Lowest energy at 4 flux quanta per cell in a hexagonal lattice with plane group p6

A spinless charge in the infinite plane has H = (−i∇ − A)² + V, with

V = 0.1 C₁ − 0.05 C₂ + 0.05 C₃
C₁ = cos x + cos y + cos(x − y)
C₂ = cos(2x − y) + cos(x − 2y) + cos(x + y)
C₃ = cos(3x − y) + cos(2x − 3y) + cos(x + 2y)

The coordinates are the phases bᵢ·r of the cell's reciprocal basis, so ∇² = ∂x² + ∂x∂y + ∂y², with energies in units of ħ²b₁²/2m. Reciprocal vectors G = (h, j) have integer entries, and |G|² = h² + hj + j². Lengths are in units of 1/b₁. The field B = curl A is uniform, and B times the cell's area is 2π × 4. Bound the bottom E₀ of the spectrum.

Bounds are rounded outwards (lower ones down, upper ones up) unless marked ≈, and the factors exp(−X/2) and √(1 − exp(−X)) below are rounded up. Percentages come from the printed numbers.

The cell's area is 4π²/√0.75, so B ≈ 0.551328895, and without V the Landau levels are (2n + 1)B. Term by term V ≥ −(0.1×3 + 0.05×3 + 0.05×3) = −0.6, and subdividing the cell proves V ≥ v = −0.376. Hence E₀ ≥ B + v ≥ 0.175. By the diamagnetic inequality, E₀ is also at least its value with no field, which plane waves put above −0.017. To mix the two, let K = (−i∇ − A)² ≥ B and write H = 0.9K + (0.1K + V). The bracket is at least the bottom of −0.1∇² + V, which plane waves put above −0.119. So E₀ ≥ 0.9B − 0.119 ≥ 0.377, better than either.

Let P project on the lowest Landau level. It turns a wave exp(iG·r) into exp(−X/2) times a unitary, with X = |G|²/2B. These are the waves of V and V²:

wave | G² | sum of coefficients' sizes ≤ | X | exp(−X/2) ≤
C₁ | 1 | 3 | 0.907 | 0.636
C₂ | 3 | 3 | 2.72 | 0.257
C₃ | 7 | 3 | 6.35 | 0.042
C₄ = cos 2x + cos 2y + cos(2x − 2y) | 4 | 3 | 3.628 | 0.164
C₅ = cos(3x − 2y) + cos(2x + y) + cos(x − 3y) | 7 | 3 | 6.35 | 0.042
C₆ = cos 3x + cos 3y + cos(3x − 3y) | 9 | 3 | 8.16 | 0.017
C₇ = cos(4x − 2y) + cos(2x − 4y) + cos(2x + 2y) | 12 | 3 | 10.9 | 0.005
C₈ = cos(4x − y) + cos(3x − 4y) + cos(x + 3y) | 13 | 3 | 11.8 | 0.003
C₉ = cos(4x − 3y) + cos(3x + y) + cos(x − 4y) | 13 | 3 | 11.8 | 0.003
C₁₀ = cos 4x + cos 4y + cos(4x − 4y) | 16 | 3 | 14.5 | 0.001
C₁₁ = cos(5x − 2y) + cos(3x − 5y) + cos(2x + 3y) | 19 | 3 | 17.2 | 0.001
C₁₂ = cos(5x − 4y) + cos(4x + y) + cos(x − 5y) | 21 | 3 | 19.0 | 0.001
C₁₃ = cos(6x − 2y) + cos(4x − 6y) + cos(2x + 4y) | 28 | 3 | 25.4 | 0.001

So ‖PVP‖ ≤ 0.3×0.636 + 0.15×0.257 + 0.15×0.042 = 0.23565. Each wave leaks out of the level with amplitude √(1 − exp(−X)), so the squared coupling to higher levels is at most (0.3×0.773 + 0.15×0.967 + 0.15×1)² ≤ 0.2777. It's also at most ‖PV²P‖, and
V² = 0.0225 − 0.0025 C₁ + 0.0175 C₂ − 0.0025 C₃ − 0.0025 C₄ − 0.0025 C₅ + 0.0075 C₆ + 0.00625 C₇ + 0.005 C₈ − 0.0025 C₉ − 0.0025 C₁₀ − 0.0025 C₁₁ + 0.0025 C₁₂ + 0.00125 C₁₃
makes that at most 0.0225 + 0.0075×0.636 + 0.0525×0.257 + 0.0075×0.042 + 0.0075×0.164 + 0.0075×0.042 + 0.0225×0.017 + 0.01875×0.005 + 0.015×0.003 + 0.0075×0.003 + 0.0075×0.001 + 0.0075×0.001 + 0.0075×0.001 + 0.00375×0.001 ≤ 0.0432. The two blocks of H are at least B − 0.23565 ≥ 0.3156 and 3B + v ≥ 1.2779. The 2×2 matrix with that diagonal and squared coupling 0.0432 gives E₀ ≥ 0.272, which is no improvement. From above, the level's Gaussian state damps each wave by exp(−X). Centred at (2/3, 4/3)π, where C₁ ≈ −1.50, C₂ ≈ 3.00 and C₃ ≈ −1.50, it gives E₀ ≤ 0.481.

The unitaries for (1, 0) and (0, 1) commute up to exp(±2πi × 1/4), so they reduce to 4×4 clock and shift matrices, times phases exp(iθ₁) and exp(iθ₂). Now let P keep N levels. At each θ, Ritz's method gives an upper bound. Any E < (2N + 1)B + v is a lower one if no eigenvalue falls below it on subtracting [PV²P − (PVP)²]/[(2N + 1)B + v − E] (Schur). The best state's energy is stationary in θ, so a grid of half-spacing δ misses it by at most ½Σ|V(G)|(|h| + |j|)²δ² ≈ 2.10δ², an allowance that the lower bounds include.

N | (2N + 1)B + v | E₀ ≥ | E₀ ≤ | width/(B − E₀) | allowance for θ | time
1 | 1.28 | 0.418 | 0.441 | 20% | 0.00044 | 0.5 s
2 | 2.38 | 0.4308 | 0.4404 | 8.2% | 4.9×10⁻⁵ | 0.8 s
4 | 4.59 | 0.43425 | 0.43523 | 0.84% | 5.5×10⁻⁶ | 1.2 s
8 | 9.00 | 0.43468 | 0.43498 | 0.26% | 5.5×10⁻⁶ | 2.2 s
20 | 22.23 | 0.4347098 | 0.4347154 | 0.0048% | 5.5×10⁻⁶ | 7.5 s

So 0.4347098 ≤ E₀ ≤ 0.4347154, and the lattice lowers the energy by between 0.1166134 and 0.1166191. The lowest level's upper bound alone finds 95% of the proved 0.1166134. At other fields:

flux quanta | B | E₀ | B − E₀
0 | 0 | [−0.017, −0.016] | [0.016, 0.017]
2 | 0.2757 | [0.192, 0.193] | [0.082, 0.084]
4 | 0.551328895 | [0.4347098, 0.4347154] | [0.1166134, 0.1166191]
8 | 1.1027 | [0.942, 0.943] | [0.159, 0.161]